Relaxation rate of a kinetically constrained three-state chain

In equilibrium the sites of an infinite chain independently hold 0, 1 or 2, with probabilities 1/2, 1/4 and 1/4. Site i is redrawn at rate 1 in the surroundings 0·1, 0·2, 1·0, 1·1, 1·2, 2·1 (the dot is site i), and is frozen otherwise. Bound the generator's gap Δ.

All bounds are rounded outwards (lower ones down, upper ones up). The percentage width comes from the printed bounds.

Minus the generator is H = Σhᵢ, where hᵢ = g(1 − average over site i), and the rate g depends on the context, which is written with a dot for that site. A site with 1 on its right is always mobile, so that string can spread to free any site, and only constants are invariant.

On 2 free sites (in parentheses) between fixed ones, the slowest blocks of H are
0(01,02,10,11,12,21,22)0: [[2,0,0,−1,0,−1,0], [0,2,0,0,−1,0,−1], [0,0,2,−1,−1,0,0], [−2,0,−2,6,−1,−1,0], [0,−2,−2,−1,6,0,−1], [−2,0,0,−1,0,3,0], [0,−2,0,0,−1,0,3]]/4, characteristic polynomial x(x − 1)²(8x² − 16x + 5)(4x² − 8x + 1), eigenvalues 0, (2 − √3)/2, (4 − √6)/4, 1 (×2), (4 + √6)/4, …
1(00,01,02,10,11,12,20,21,22)0 (and 1 more with this spectrum): [[2,0,0,−1,0,0,−1,0,0], [0,2,0,0,−1,0,0,−1,0], [0,0,2,0,0,−1,0,0,−1], [−2,0,0,5,−1,−1,−1,0,0], [0,−2,0,−2,6,−1,0,−1,0], [0,0,−2,−2,−1,6,0,0,−1], [−2,0,0,−1,0,0,3,0,0], [0,−2,0,0,−1,0,0,3,0], [0,0,−2,0,0,−1,0,0,3]]/4, characteristic polynomial x(x − 1)⁴(4x² − 8x + 1)², eigenvalues 0, (2 − √3)/2 (×2), 1 (×4), (2 + √3)/2 (×2)

Upper bounds. A test function Σₓe^(ikx)uₓ gives Δ ≤ f/S, its Dirichlet form over its variance, per site. Below, [w] is 1 where the string w occurs and 0 elsewhere. For u = [000] at k = 0, f sums probability × rate × |change|² over one direction of each move that contributes: 00(1→0)1 1/64 × 1/2 × 1; 00(1→0)2 1/64 × 1/2 × 1; 00(2→0)1 1/64 × 1/2 × 1; 00(2→0)2 1/64 × 1/2 × 1; 1(1→0)00 1/64 × 1/2 × 1; 1(2→0)00 1/64 × 1/2 × 1. S is the Fourier sum of the covariances at all distances. The best few distinct bounds from each length of string, with k the best multiple of π/2 or π/3 for each u:
u | mean | covariance at distance 0, 1, … | k | S | f | Δ ≤
[0] | 1/2 | 1/4 | 0 | 1/4 | 9/64 | 9/16
[00] | 1/4 | 3/16, 1/16 | 0 | 5/16 | 3/32 | 3/10
[20] | 1/8 | 7/64, −1/64 | π | 9/64 | 5/128 | 5/18
[000] | 1/8 | 7/64, 3/64, 1/64 | 0 | 15/64 | 3/64 | 1/5
[200] | 1/16 | 15/256, −1/256, −1/256 | π/2 | 17/256 | 7/256 | 7/17
Optimizing u on 1, 2, 3, 4, 5 sites (2, 6, 18, 54, 162 parameters, 0.08 s) gives Δ ≤ 9/16, 0.211, 0.119, 0.0985, 0.0869 at k = 0, π, π, π, π.

Lower bounds. Let εₘ be the least nonzero level of m consecutive terms with the worst fixed boundary. Terms more than 1 apart commute, so their products are ≥ 0, and ‖h‖ ≤ 1. Squaring the block and adding its translates, as Knabe did, then gives Δ ≥ (mεₘ − 1)/(m − 1), which no length below makes positive. More flexibly, a semidefinite program makes Σᵢⱼhᵢhⱼ/(m − |i − j|) − γΣhᵢ/m + Y⊗1 − 1⊗Y ≥ 0 on the block, where Y acts on the excited states of m − 1 terms, within each class of strings that they connect. Over all translates Y cancels and only distant products are missing, so H² ≥ γH and Δ ≥ γ.
m | largest matrix | εₘ ≥ | that boundary | unknowns in Y | γ | seconds
2 | 9 | 0.1339 | 0…0 | 18 | fails (≈ −0.57) | 0.02
3 | 27 | 0.0412 | 2…1 | 260 | fails (≈ −0.047) | 0.07
4 | 81 | 0.0279 | 2…1 | 2868 | 0.00570 | 6
5 | 243 | 0.0222 | 2…1 | – | not run | 0.2

What mattered at m = 4. Each version of that inequality is limited by a worst block state (uncertified), whose products at distance 0, 1, … add up to about the best γ, in units of its energy. With Y = 0 it has 14, 39, 35, 12% of its energy on successive terms, whereas Y forces equal shares.
version | % of its energy in the leading contexts | products by distance | γ
Y = 0 | 1·0: 74, 1·1: 11, 0·1: 5, 1·2: 4, the rest: 6 | 1.000, −1.378, 0.143, 0.004 | none
no products beyond distance 1 | 2·1: 48, 1·0: 23, 0·2: 10, 1·1: 8, the rest: 11 | 1.000, −1.243 | none
full | 1·0: 54, 2·1: 20, 0·1: 12, 1·1: 6, the rest: 8 | 1.0000, −1.0993, 0.1022, 0.0028 | 0.00570

So 0.00570 ≤ Δ ≤ 0.0869, a width of 93% of the upper bound.